Barta bounds for the 4fδ level of CaH²⁰⁺ at R = 0.3

An electron in ℝ³ has H = −½Δ − 20/r_A − 1/r_B in atomic units, with A and B fixed 0.3 apart. With ξ = (r_A+r_B)/0.3 and η = (r_B−r_A)/0.3, 4fδ is ρ²e^(2iφ)f(ξ)g(η), in cylindrical ρ and φ, where f has no node and g has one node. We enclose its energy E without any integral.

Bounds are rounded outwards (lower ones down, upper ones up). Gaps come from the printed bounds.

For E = −(200/9)p², 2r_Ar_B(H−E) acts on fg as the sum of
X = −(ξ²−1)∂² − 6ξ∂ + p²(ξ²−1) − 6.3ξ and Y = −(1−η²)∂² + 6η∂ + p²(1−η²) − 5.7η.
X's lowest eigenvalue α and Y's second β grow with p and cancel at 4fδ, so α + β ≥ 0 at some p proves E ≥ −(200/9)p². Barta's inequality, applied between the nodes, keeps them within the ranges of Xf/f and Yg/g for trial functions with the right numbers of nodes. These ratios have poles unless Xf and Yg vanish at the nodes.

From below, take p = 0.7878, t = (ξ−1)/(ξ+1) in [0,1), and f = (ξ+1)^(0.9985) e^(−0.7878ξ)h(t). Then Xf/f has the term (1.5756×3.9985 − 6.3)ξ ≥ 0.0000366, and the rest is −4.5687 − 2.9940t − [t(1−t)²h″ + (3 − 3.1542t − 2.997t²)h′]/h. Put h = exp(∫v dt) with v = 0.4279. That makes the rest
−5.8524 − 1.8274t + 1.6486t² − 0.1831t³,
whose turning and end values are −5.8524 at t = 0, −6.3954 at 0.62 and −6.2143 at 1. Adding the ξ term's 0.0000366, α ≥ −6.396.
Put g = (η−0.2264)exp(∫v dη) with v = ℓ + (η−0.2264)(0.0121 − 0.0018η), where ℓ ≈ 0.7159 has the least degree that makes Yg vanish at 0.2264. Then Yg/g = 0.6206 − 5.7η − 0.6206η² − (1−η²)(0.5211 + 0.0142η − 0.0024η² − (5×10⁻⁵)η³ + (3×10⁻⁶)η⁴) + 6η(0.7132 + 0.0125η − 0.0018η²) − (−6.3000 − 1.4354η − 0.0242η² + 0.0036η³), the last bracket coming from differentiating the factor (η−0.2264). That is
6.3995 + (8×10⁻⁵)η + 0.0021η² − 0.0001η³ − 0.0024η⁴ − (5×10⁻⁵)η⁵ + (3×10⁻⁶)η⁶,
whose turning and end values are 6.3993 at η = −1, 6.3999 at −0.68, 6.3995 at −0.02, 6.4000 at 0.65 and 6.3991 at 1. So β ≥ 6.399, α + β ≥ 0.003, and E ≥ −(200/9)(0.7878)² ≥ −13.792. Here and below, coefficients are shown rounded, but each step and value uses the exact ones.

From above, take p = 0.77, and f = (ξ+1)^(1.09) e^(−0.77ξ)h(t). Then Xf/f has the term (1.54×4.09 − 6.3)ξ ≤ −0.0014, and the rest is −4.949 − 3.368t − [t(1−t)²h″ + (3 − 2.9t − 3.18t²)h′]/h. Put h = exp(∫v dt) with v = 0.6. That makes the rest
−6.749 − 1.988t + 2.628t² − 0.36t³,
whose turning and end values are −6.749 at t = 0, −7.147 at 0.41 and −6.469 at 1. Adding the ξ term's −0.0014, α ≤ −6.47.
Put g = (η−0.23)exp(∫v dη) with v ≈ 0.729, which makes Yg vanish at 0.23. Then Yg/g = 0.593 − 5.7η − 0.593η² − (1−η²)(0.531) + 6η(0.729) − (−6.335 − 1.457η)
= 6.397 + 0.128η − 0.062η²,
which runs from 6.207 at η = −1 to 6.463 at 1. So β ≤ 6.47, α + β ≤ 0, and E ≤ −(200/9)(0.77)² ≤ −13.17.

At p = 0.7878, α's floor −6.396 becomes −7.57 without the coefficient 0.4279. At p = 0.7878, β's floor 6.399 becomes 4.91 with the node 0.2264 at 0.1764, 5.12 with the node 0.2264 at 0.2764, 6.31 without the coefficient 0.0121 and 6.386 without the coefficient −0.0018. Without (ξ+1)^(0.9985), Xf/f would fall like −1.5732ξ and give no bound.

Tuning p, the nodes and the polynomials in the two exponents, of the listed degrees in t and η, gives these bounds on E. It starts from a fit to the finite-difference results below. The slack is how far the floors lie under α and β at the true p.
degrees | lower | upper | gap/(−E) | slack under α, β | time
0, 1 | −15.0 | −11.2 | 28% | 1, 0.08 | 50 ms
0, 2 | −14.9 | −11.2 | 27% | 1, 0.005 | 70 ms
1, 3 | −13.79 | −13.40 | 2.8% | 0.02, 0.0004 | 80 ms
1, 4 | −13.79 | −13.40 | 2.8% | 0.02, 8×10⁻⁶ | 80 ms
2, 5 | −13.7736 | −13.7649 | 0.063% | 0.003, <10⁻⁶ | 80 ms
3, 7 | −13.7708 | −13.7697 | 0.0080% | 0.0001, <10⁻⁶ | 0.1 s
4, 9 | −13.770684 | −13.770635 | 0.00036% | 2×10⁻⁵, <10⁻⁶ | 0.1 s

Finite differences, uncertified, give E ≈ −13.7707 and α = −β ≈ −6.399, with g vanishing at η ≈ 0.226.